# Decoupling the two spins with squares of Cholesky vectors: the out-of-plane π electrons of the molecule C=C=C1N=N1 with its C2–C3 bond stretched to 1.45 Å

The molecule C₃H₂N₂ (SMILES C=C=C1N=N1, with its heavy atoms numbered from the left), with its C2–C3 bond stretched from 1.27 to 1.45 Å. Bond lengths in Å: N4–N5 1.23. We keep 4 electrons in 4 localized RHF/6-31G orbitals, and freeze the other 30. Filled in the mean field: 1 = π(N4–N5), 2 = π(C2–C3). Empty: 3 = π*(N4–N5), 4 = π*(C2–C3). The exchange integrals (pq|pq) listed below are rounded up, to keep the repulsion positive.

H = Σ h_pq E_pq + ½ Σ (pq|rs) (E_pq E_rs − δ_qr E_ps), where E_pq = a†_p↑ a_q↑ + a†_p↓ a_q↓. It is defined by these rounded integrals, in units of 5 millihartree, with h_pq = h_qp and (pq|rs) = (qp|rs) = (rs|pq). Any others are zero.
h11 = −318, h22 = −274, h33 = −253, h44 = −214, h12 = −29, h24 = 27
(11|11) = 100, (11|22) = 52, (11|33) = 106, (11|44) = 57, (22|22) = 90, (22|33) = 50, (22|44) = 91, (33|33) = 117, (33|44) = 55, (44|44) = 96
(12|12) = 3, (13|13) = 36, (14|14) = 7, (23|23) = 1, (24|24) = 28, (34|34) = 4
(11|12) = 5, (11|14) = 12, (11|24) = −12, (22|14) = −10, (22|24) = −2, (33|12) = 5, (33|14) = 15, (33|24) = −13, (44|14) = −9
(12|14) = 1, (12|24) = −7, (13|23) = 1, (13|34) = 10, (14|24) = −3

Proved bounds are rounded outwards, and the gaps between them come from the printed numbers. Means, estimates and other approximate numbers below are rounded one at a time, so a list of them can miss its exact total in the last digit, and one that shows as zero may just be small. The bounds and gains that are used to compare choices come from unrounded coefficients, so a proof with rounded ones can differ from them. Choices that are combined are tuned again together, so their gains do not simply add.

The aim is to bound the lowest energy E of 4 electrons from below. Every level has a state with two electrons of each spin. One spin then has 6 states, against 36 for both together. So the plan is to pay for the repulsion between opposite spins with squares, and to solve what is left for each spin exactly.

## A trial state

H is small enough to diagonalize numerically, so we use the ground state and its energy to choose a short trial state, allowing up to seven configurations and 26 determinants in all. For an upper bound, mix these configurations, where |↑↓02⟩ means a†_1↑ a†_2↓ a†_4↑ a†_4↓ acting on the vacuum, and so on:
φ1 = |2200⟩
φ2 = |0220⟩
φ3 = |2002⟩
φ4 = |0022⟩
φ5 = |↑↓02⟩ − |↓↑02⟩
φ6 = |↑20↓⟩ − |↓20↑⟩
φ7 = |↑↓20⟩ − |↓↑20⟩
The determinant |2200⟩ has the energy −2·318 − 2·274 + 100 + 90 + 4·52 − 2·3 = −792. By the Slater–Condon rules, the lower triangle of ⟨φi|H + 792|φj⟩ is
φ1: 0
φ2: 36, 143
φ3: 28, 0, 138
φ4: 0, 28, 36, 283
φ5: 6, 0, −42, 2, 368
φ6: −2, 20, 14, 0, −22, 242
φ7: −2, −40, 0, −6, 8, 0, 282
Take ψ = 100 φ1 − 25 φ2 − 21 φ3 + 5 φ4 − 3 φ5 + 3 φ6 − 2 φ7. Then ⟨ψ|H + 792|ψ⟩ = −165738 and ⟨ψ|ψ⟩ = 11135, so E ≤ −792 − 165738/11135 ≤ −806.88.

## The repulsion between the spins

For one spin, let δn1 be the occupation of orbital 1 less its value in φ1, let T12 = a†_1 a_2 + a†_2 a_1, and so on, and let X_pq be δn_p for p = q and T_pq for p < q. Then
H = −294 + H↑ + H↓ + C, with C = Σ (pq|rs) X_pq↑ X_rs↓.
Here H↑ has all the terms that act only on up electrons, along with the mean field of the down electrons in φ1, and likewise H↓. Eliminate δn4, since the δn add up to zero, and factorize C by Cholesky's method, each time taking the largest remaining diagonal element among the T that excite φ1. With the vectors rounded, and their weights lowered to keep the rest positive,
C = 35.8 L1↑ L1↓ + 27.8 L2↑ L2↓ + 6.6 L3↑ L3↓ + 0.9 L4↑ L4↓ + C′
L1 = T13 + 0.03 T23 + 0.28 T34
L2 = T24 − 0.43 δn1 − 0.07 δn2 − 0.46 δn3 − 0.25 T12 − 0.11 T14
L3 = T14 + 2.95 δn1 − 0.18 δn2 + 3.39 δn3 + 0.04 T12 + 0.01 T24
L4 = T23 − 0.08 T13 − 0.31 T34
Exact elimination shows that the matrix of C′ is positive too, so C′ is a sum of more such terms.

## The plain squares

The square (L↑ + L↓)² shows that L↑ L↓ ≥ −½ L↑² − ½ L↓². Using this for every term cancels the repulsion within each spin too, and leaves each spin the one-electron operator
F = −285 − 87 δn1 − 51 δn2 − 20 δn3 + 14.5 δn4 − 20.5 T12 + T14 − 0.5 T24
Its lowest eigenvalue, rounded down and checked in exact arithmetic, gives Onsager's bound, E ≥ −294 − 2·285.02 = −864.04, which is about 57.16 below the upper bound. In φ1, each T_ia from a filled to an empty orbital has ⟨T_ia²⟩ = 1, so these squares have the mean Σ (ia|ia) = 36 + 7 + 1 + 28 = 72.

## Squares that nearly vanish

Let A be the anti-Hermitian partner of L, with a†_i a_a − a†_a a_i in place of each such T_ia, and no other terms. Then L + A annihilates φ1. For any w > 0 and any y,
w |L↑ + y A↑ + L↓/4w|² = ½ L↑ L↓ + w |L↑ + y A↑|² + L↓²/16w,
where |B|² = B†B, and the same square with the spins exchanged pays for the other half. The plain square has w = ¼ and y = 0. With y near 1, a larger w lowers φ1 less, but lowers the state that L excites more. Suppose that L has the weight K, and that the state excited by its first T lies Δ above φ1 in F. If nothing else mattered, the best values would be w = √(Δ² + K²)/4K and y = Δ/√(Δ² + K²), and would raise the bound by K + Δ − √(Δ² + K²).

That estimate takes each vector alone, and ignores all other states and terms. The last column is what each really adds to those above it, with every w and y tuned (computed, not proved).

| vector | K | Δ | estimated w | estimated gain | computed gain |
| --- | --- | --- | --- | --- | --- |
| L1 | 35.8 | 67 | 0.5 | 26.84 | 23.41 |
| L2 | 27.8 | 65.5 | 0.6 | 22.14 | 13.91 |
| L3 | 6.6 | 101.5 | 3.9 | 6.39 | 4.01 |
| L4 | 0.9 | 31 | 8.6 | 0.89 | 0.00 |

Treat L1, L2 and L3, and keep the plain squares for the rest. Each spin is then left with the matrix F − Σ K (w |L + y A|² + L²/16w − ½ L²). Rounding can spoil the best w and y, so for a proof we tune them three times, with different safety margins, and keep the best rounded set.
Tuning gives (w, y) = (0.3, 0.57) for L1, (w, y) = (0.49, 0.99) for L2 and (w, y) = (0.27, 0.99) for L3. With one spin's occupations written in a row, the diagonal elements of its matrix are then about
1100: −264.3, 1010: −253.0, 0110: −223.9, 1001: −254.9, 0101: −190.2, 0011: −218.0
Its lowest eigenvector has a weight of about 0.00 on the mean field, and its lowest eigenvalue is at least −264.39. So E ≥ −294 − 2·264.39 = −822.78.

The lower bound is at most 15.90 below the upper bound. Evaluating each nonnegative part in ψ shows where that slack lies.

| part | slack |
| --- | --- |
| the squares for L1 | 5.44 |
| the squares for L2 | 0.66 |
| the squares for L3 | 2.64 |
| the plain squares for the rest of C | 2.17 |
| each spin's matrix, above its lowest eigenvalue | 4.99 |

## Recentring

Each spin can now move away from the mean field without paying for the repulsion between the two spins' displacements. To make it pay, measure each X from a new centre x. Then
C = Σ (pq|rs) [(X↑ − x)_pq (X↓ − x)_rs + x_pq (X↑ + X↓ − x)_rs].
Treat the first term as before, with the same A, and give each spin its own linear term and half of the constant. The best centres are the means of the X in the lowest state, or mixture of states, that results.

In the present eigenvector, the largest means are about −0.78 for δn2, 1.00 for δn3 and 0.83 for T12. With every vector treated, and the centres tuned to suit, going back to the plain square would lose about 0.27 for L4 (computed, not proved). So treat the same vectors as before. For that choice, a numerical search leads to the centres −0.1 for δn1, −0.13 for δn2, 0.18 for δn3, 0.05 for δn4, 0.22 for T12, −0.11 for T14 and 0.09 for T24.
Tuning gives (w, y) = (0.4, 0.79) for L1, (w, y) = (0.53, 0.91) for L2 and (w, y) = (0.35, 1.05) for L3. With one spin's occupations written in a row, the diagonal elements of its matrix are then about
1100: −261.3, 1010: −240.8, 0110: −239.9, 1001: −250.9, 0101: −206.7, 0011: −234.6
Its lowest eigenvector has a weight of about 1.00 on the mean field, and its lowest eigenvalue is at least −261.34. So E ≥ −294 − 2·261.34 = −816.68.

The lower bound is at most 9.80 below the upper bound. Evaluating each nonnegative part in ψ shows where that slack lies.

| part | slack |
| --- | --- |
| the squares for L1 | 1.35 |
| the squares for L2 | 0.39 |
| the squares for L3 | 2.43 |
| the plain squares for the rest of C | 2.58 |
| each spin's matrix, above its lowest eigenvalue | 3.04 |
| rounding of the total and of the rows above | 0.01 |

## Result

So −816.68 ≤ E ≤ −806.88 is proved for this Hamiltonian. The window is 9.80 wide (about 49 millihartree), against the 14.88 by which the upper bound lies below the mean-field determinant. Diagonalizing in floating point gives E ≈ −807.18, which isn't part of the proof.

# The same method for the out-of-plane π electrons of the molecule C=C=C1N=N1 with its C2–C3 bond stretched to 2.30 Å

The molecule C₃H₂N₂ (SMILES C=C=C1N=N1, with its heavy atoms numbered from the left), with its C2–C3 bond stretched from 1.27 to 2.30 Å. Bond lengths in Å: C3–N4, C3–N5 1.42; N4–N5 1.23. We keep 4 electrons in 4 localized RHF/6-31G orbitals, and freeze the other 30. Filled in the mean field: 1 = π(C3–N4–N5), 2 = p(C2). Empty: 3 = π*(N4–N5), 4 = π*(C2–C3). The exchange integrals (pq|pq) listed below are rounded up, to keep the repulsion positive.

H = Σ h_pq E_pq + ½ Σ (pq|rs) (E_pq E_rs − δ_qr E_ps), where E_pq = a†_p↑ a_q↑ + a†_p↓ a_q↓. It is defined by these rounded integrals, in units of 5 millihartree, with h_pq = h_qp and (pq|rs) = (qp|rs) = (rs|pq). Any others are zero.
h11 = −301, h22 = −223, h33 = −226, h44 = −219, h12 = −3, h14 = 1, h24 = 6
(11|11) = 97, (11|22) = 35, (11|33) = 103, (11|44) = 72, (22|22) = 94, (22|33) = 33, (22|44) = 57, (33|33) = 117, (33|44) = 67, (44|44) = 96
(12|12) = 2, (13|13) = 32, (14|14) = 13, (23|23) = 1, (24|24) = 15, (34|34) = 7
(11|12) = −3, (11|14) = 10, (11|24) = −14, (22|12) = 1, (22|14) = −6, (22|24) = 18, (33|12) = −5, (33|14) = 17, (33|24) = −13, (44|12) = 5, (44|14) = −13, (44|24) = −14
(12|14) = −4, (12|24) = −1, (13|23) = −4, (13|34) = 14, (14|24) = 3, (23|34) = −2

The aim is to bound the lowest energy E of 4 electrons from below. Every level has a state with two electrons of each spin. One spin then has 6 states, against 36 for both together.

## A trial state

H is small enough to diagonalize numerically, so we use the ground state and its energy to choose a short trial state, allowing up to seven configurations and 26 determinants in all. For an upper bound, mix these configurations, where |2↑0↓⟩ means a†_1↑ a†_1↓ a†_2↑ a†_4↓ acting on the vacuum, and so on:
φ1 = |2200⟩
φ2 = |0220⟩
φ3 = |2002⟩
φ4 = |2↑0↓⟩ − |2↓0↑⟩
φ5 = |↑↓20⟩ − |↓↑20⟩
φ6 = |0202⟩
φ7 = |↑↓02⟩ − |↓↑02⟩
The determinant |2200⟩ has the energy −2·301 − 2·223 + 97 + 94 + 4·35 − 2·2 = −721. By the Slater–Condon rules, the lower triangle of ⟨φi|H + 721|φj⟩ is
φ1: 0
φ2: 32, 164
φ3: 15, 0, 136
φ4: 0, 0, −64, 90
φ5: 8, −16, 0, −28, 276
φ6: 13, 7, 2, 8, 0, 225
φ7: −6, 0, 2, 12, 14, 10, 244
Take ψ = 100 φ1 − 19 φ2 − 15 φ3 − 10 φ4 − 5 φ5 − 5 φ6 + 3 φ7. Then ⟨ψ|H + 721|ψ⟩ = −101905 and ⟨ψ|ψ⟩ = 10879, so E ≤ −721 − 101905/10879 ≤ −730.36.

## The repulsion between the spins

For one spin, let δn1 be the occupation of orbital 1 less its value in φ1, let T12 = a†_1 a_2 + a†_2 a_1, and so on, and let X_pq be δn_p for p = q and T_pq for p < q. Then
H = −261 + H↑ + H↓ + C, with C = Σ (pq|rs) X_pq↑ X_rs↓.
Eliminate δn4, since the δn add up to zero, and factorize C by Cholesky's method, each time taking the largest remaining diagonal element among the T that excite φ1. With the vectors rounded, and their weights lowered to keep the rest positive,
C = 31.7 L1↑ L1↓ + 14.9 L2↑ L2↓ + 12.3 L3↑ L3↓ + 0.4 L4↑ L4↓ + C′
L1 = T13 − 0.13 T23 + 0.44 T34
L2 = T24 + 2.13 δn2 + 0.07 δn3 − 0.07 T12 + 0.2 T14
L3 = T14 + 1.85 δn1 + 0.05 δn2 + 2.4 δn3 − 0.31 T12
L4 = T23 + 0.26 T13 − 0.4 T34
Exact elimination shows that the matrix of C′ is positive too, so C′ is a sum of more such terms.

## The plain squares

The square (L↑ + L↓)² shows that L↑ L↓ ≥ −½ L↑² − ½ L↓². Using this for every term cancels the repulsion within each spin too, and leaves each spin the one-electron operator
F = −260.5 − 109 δn1 − 21 δn2 − 32.5 δn3 − 26.5 δn4 − 5.5 T12 + 4 T14 + 15 T24
Its lowest eigenvalue, rounded down and checked in exact arithmetic, gives Onsager's bound, E ≥ −261 − 2·278.53 = −818.06, which is about 87.70 below the upper bound. In φ1, each T_ia from a filled to an empty orbital has ⟨T_ia²⟩ = 1, so these squares have the mean Σ (ia|ia) = 32 + 13 + 1 + 15 = 61.

## Squares that nearly vanish

The last column is what each really adds to those above it, with every w and y tuned (computed, not proved).

| vector | K | Δ | estimated w | estimated gain | computed gain |
| --- | --- | --- | --- | --- | --- |
| L1 | 31.7 | 76.5 | 0.7 | 25.39 | 10.60 |
| L2 | 14.9 | −5.5 | no room | no room | 0.80 |
| L3 | 12.3 | 82.5 | 1.7 | 11.39 | 6.43 |
| L4 | 0.4 | −11.5 | no room | no room | 0.13 |

Treat L1 and L3, and keep the plain squares for the rest.
Tuning gives (w, y) = (0.29, 0.68) for L1 and (w, y) = (0.28, 1) for L3. With one spin's occupations written in a row, the diagonal elements of its matrix are then about
1100: −248.9, 1010: −269.1, 0110: −201.0, 1001: −258.0, 0101: −188.4, 0011: −217.1
Its lowest eigenvector has a weight of about 0.35 on the mean field, and its lowest eigenvalue is at least −270.09. So E ≥ −261 − 2·270.09 = −801.18.

The lower bound is at most 70.82 below the upper bound.

| part | slack |
| --- | --- |
| the squares for L1 | 6.31 |
| the squares for L3 | 4.26 |
| the plain squares for the rest of C | 19.73 |
| each spin's matrix, above its lowest eigenvalue | 40.51 |
| rounding of the total and of the rows above | 0.01 |

## Recentring

Each spin can now move away from the mean field without paying for the repulsion between the two spins' displacements. To make it pay, measure each X from a new centre x.

In the present eigenvector, the largest means are about −0.64 for δn2, 0.65 for δn4 and −0.95 for T24. With every vector treated, and the centres tuned to suit, going back to the plain square would lose about 10.90 for L2 and 0.10 for L4 (computed, not proved). So treat L2 too. For that choice, a numerical search leads to the centres −0.03 for δn1, −0.22 for δn2, 0.19 for δn3, 0.06 for δn4, 0.16 for T12, −0.15 for T14 and 0.18 for T24.
Tuning gives (w, y) = (0.47, 0.86) for L1, (w, y) = (0.28, 0.68) for L2 and (w, y) = (0.41, 1.14) for L3. With one spin's occupations written in a row, the diagonal elements of its matrix are then about
1100: −243.5, 1010: −239.4, 0110: −220.7, 1001: −242.2, 0101: −212.9, 0011: −233.2
Its lowest eigenvector has a weight of about 0.91 on the mean field, and its lowest eigenvalue is at least −243.73. So E ≥ −261 − 2·243.73 = −748.46.

The lower bound is at most 18.10 below the upper bound.

| part | slack |
| --- | --- |
| the squares for L1 | 1.68 |
| the squares for L2 | 7.98 |
| the squares for L3 | 3.82 |
| the plain squares for the rest of C | 2.63 |
| each spin's matrix, above its lowest eigenvalue | 1.98 |
| rounding of the total and of the rows above | 0.01 |

## Result

So −748.46 ≤ E ≤ −730.36 is proved for this Hamiltonian. The window is 18.10 wide (about 91 millihartree), against the 9.36 by which the upper bound lies below the mean-field determinant. Diagonalizing in floating point gives E ≈ −731.15, which isn't part of the proof.

# The same method for the out-of-plane π electrons of the molecule C=C=C1N=N1 with its C2–C3 bond stretched to 2.75 Å

The molecule C₃H₂N₂ (SMILES C=C=C1N=N1, with its heavy atoms numbered from the left), with its C2–C3 bond stretched from 1.27 to 2.75 Å. Bond lengths in Å: C3–N4, C3–N5 1.42; N4–N5 1.23. We keep 4 electrons in 4 localized RHF/6-31G orbitals, and freeze the other 30. Filled in the mean field: 1 = π(C3–N4–N5), 2 = p(C2). Empty: 3 = π*(N4–N5), 4 = p(C3). The exchange integrals (pq|pq) listed below are rounded up, to keep the repulsion positive.

H = Σ h_pq E_pq + ½ Σ (pq|rs) (E_pq E_rs − δ_qr E_ps), where E_pq = a†_p↑ a_q↑ + a†_p↓ a_q↓. It is defined by these rounded integrals, in units of 5 millihartree, with h_pq = h_qp and (pq|rs) = (qp|rs) = (rs|pq). Any others are zero.
h11 = −285, h22 = −227, h33 = −210, h44 = −199, h14 = 2
(11|11) = 96, (11|22) = 27, (11|33) = 103, (11|44) = 78, (22|22) = 110, (22|33) = 26, (22|44) = 37, (33|33) = 117, (33|44) = 72, (44|44) = 110
(12|12) = 1, (13|13) = 32, (14|14) = 15, (23|23) = 1, (24|24) = 2, (34|34) = 8
(11|12) = −1, (11|14) = −10, (11|24) = 5, (22|14) = 4, (22|24) = −8, (33|12) = −2, (33|14) = −18, (33|24) = 4, (44|12) = 1, (44|14) = 15, (44|24) = 6
(12|14) = 1, (13|23) = −1, (13|34) = −15, (14|24) = 1, (23|34) = 1

The aim is to bound the lowest energy E of 4 electrons from below. Every level has a state with two electrons of each spin. One spin then has 6 states, against 36 for both together.

## A trial state

H is small enough to diagonalize numerically, so we use the ground state and its energy to choose a short trial state, allowing up to seven configurations and 26 determinants in all. For an upper bound, mix these configurations, where |2200⟩ means a†_1↑ a†_1↓ a†_2↑ a†_2↓ acting on the vacuum, and so on:
φ1 = |2200⟩
φ2 = |0220⟩
φ3 = |0202⟩
The determinant |2200⟩ has the energy −2·285 − 2·227 + 96 + 110 + 4·27 − 2·1 = −712. By the Slater–Condon rules, the lower triangle of ⟨φi|H + 712|φj⟩ is
φ1: 0
φ2: 32, 167
φ3: 15, 8, 224
Take ψ = 50 φ1 − 9 φ2 − 3 φ3. Then ⟨ψ|H + 712|ψ⟩ = −17325 and ⟨ψ|ψ⟩ = 2590, so E ≤ −712 − 17325/2590 ≤ −718.68.

## The repulsion between the spins

For one spin, let δn1 be the occupation of orbital 1 less its value in φ1, let T12 = a†_1 a_2 + a†_2 a_1, and so on, and let X_pq be δn_p for p = q and T_pq for p < q. Then
H = −260 + H↑ + H↓ + C, with C = Σ (pq|rs) X_pq↑ X_rs↓.
Eliminate δn4, since the δn add up to zero, and factorize C by Cholesky's method, each time taking the largest remaining diagonal element among the T that excite φ1. With the vectors rounded, and their weights lowered to keep the rest positive,
C = 31.8 L1↑ L1↓ + 14.9 L2↑ L2↓ + 1.9 L3↑ L3↓ + 0.9 L4↑ L4↓ + C′
L1 = T13 − 0.03 T23 − 0.47 T34
L2 = T14 − 1.67 δn1 − 0.73 δn2 − 2.2 δn3 + 0.07 T12 + 0.07 T24
L3 = T24 + 0.38 δn1 − 6.87 δn2 + 0.15 δn3 − 0.04 T12 − 0.02 T14
L4 = T23 − 0.05 T13 + 0.57 T34
Exact elimination shows that the matrix of C′ is positive too, so C′ is a sum of more such terms.

## The plain squares

The square (L↑ + L↓)² shows that L↑ L↓ ≥ −½ L↑² − ½ L↓². Using this for every term cancels the repulsion within each spin too, and leaves each spin the one-electron operator
F = −251 − 111 δn1 − 10 δn2 − 31 δn3 − 36.5 δn4 − 1.5 T12 − 5 T14 − 6 T24
Its lowest eigenvalue, rounded down and checked in exact arithmetic, gives Onsager's bound, E ≥ −260 − 2·278.8 = −817.6, which is about 98.92 below the upper bound. In φ1, each T_ia from a filled to an empty orbital has ⟨T_ia²⟩ = 1, so these squares have the mean Σ (ia|ia) = 32 + 15 + 1 + 2 = 50.

## Squares that nearly vanish

The last column is what each really adds to those above it, with every w and y tuned (computed, not proved).

| vector | K | Δ | estimated w | estimated gain | computed gain |
| --- | --- | --- | --- | --- | --- |
| L1 | 31.8 | 80 | 0.7 | 25.71 | 12.01 |
| L2 | 14.9 | 74.5 | 1.3 | 13.42 | 8.44 |
| L3 | 1.9 | −26.5 | no room | no room | 0.02 |
| L4 | 0.9 | −21 | no room | no room | 0.19 |

Treat L1 and L2, and keep the plain squares for the rest.
Tuning gives (w, y) = (0.37, 0.93) for L1 and (w, y) = (0.32, 1.12) for L2. With one spin's occupations written in a row, the diagonal elements of its matrix are then about
1100: −236.0, 1010: −268.3, 0110: −204.6, 1001: −267.5, 0101: −194.3, 0011: −247.8
Its lowest eigenvector has a weight of about 0.03 on the mean field, and its lowest eigenvalue is at least −268.61. So E ≥ −260 − 2·268.61 = −797.22.

The lower bound is at most 78.54 below the upper bound.

| part | slack |
| --- | --- |
| the squares for L1 | 2.93 |
| the squares for L2 | 4.78 |
| the plain squares for the rest of C | 3.40 |
| each spin's matrix, above its lowest eigenvalue | 67.42 |
| rounding of the total and of the rows above | 0.01 |

## Recentring

Each spin can now move away from the mean field without paying for the repulsion between the two spins' displacements. To make it pay, measure each X from a new centre x.

In the present eigenvector, the largest means are about −0.97 for δn2, 0.97 for δn4 and 0.35 for T24. With every vector treated, and the centres tuned to suit, going back to the plain square would lose about 3.87 for L3 and 0.37 for L4 (computed, not proved). So treat L3 too. For that choice, a numerical search leads to the centres −0.05 for δn1, −0.14 for δn2, 0.14 for δn3, 0.05 for δn4, 0.03 for T12, 0.1 for T14 and −0.04 for T24.
Tuning gives (w, y) = (0.54, 0.86) for L1, (w, y) = (0.52, 0.97) for L2 and (w, y) = (0.27, 0.7) for L3. With one spin's occupations written in a row, the diagonal elements of its matrix are then about
1100: −235.6, 1010: −235.2, 0110: −220.6, 1001: −235.1, 0101: −212.1, 0011: −235.1
Its lowest eigenvector has a weight of about 1.00 on the mean field, and its lowest eigenvalue is at least −235.66. So E ≥ −260 − 2·235.66 = −731.32.

The lower bound is at most 12.64 below the upper bound.

| part | slack |
| --- | --- |
| the squares for L1 | 1.12 |
| the squares for L2 | 2.62 |
| the squares for L3 | 4.26 |
| the plain squares for the rest of C | 3.38 |
| each spin's matrix, above its lowest eigenvalue | 1.25 |
| rounding of the total and of the rows above | 0.01 |

## Result

So −731.32 ≤ E ≤ −718.68 is proved for this Hamiltonian. The window is 12.64 wide (about 63 millihartree), against the 6.68 by which the upper bound lies below the mean-field determinant. Diagonalizing in floating point gives E ≈ −718.80, which isn't part of the proof.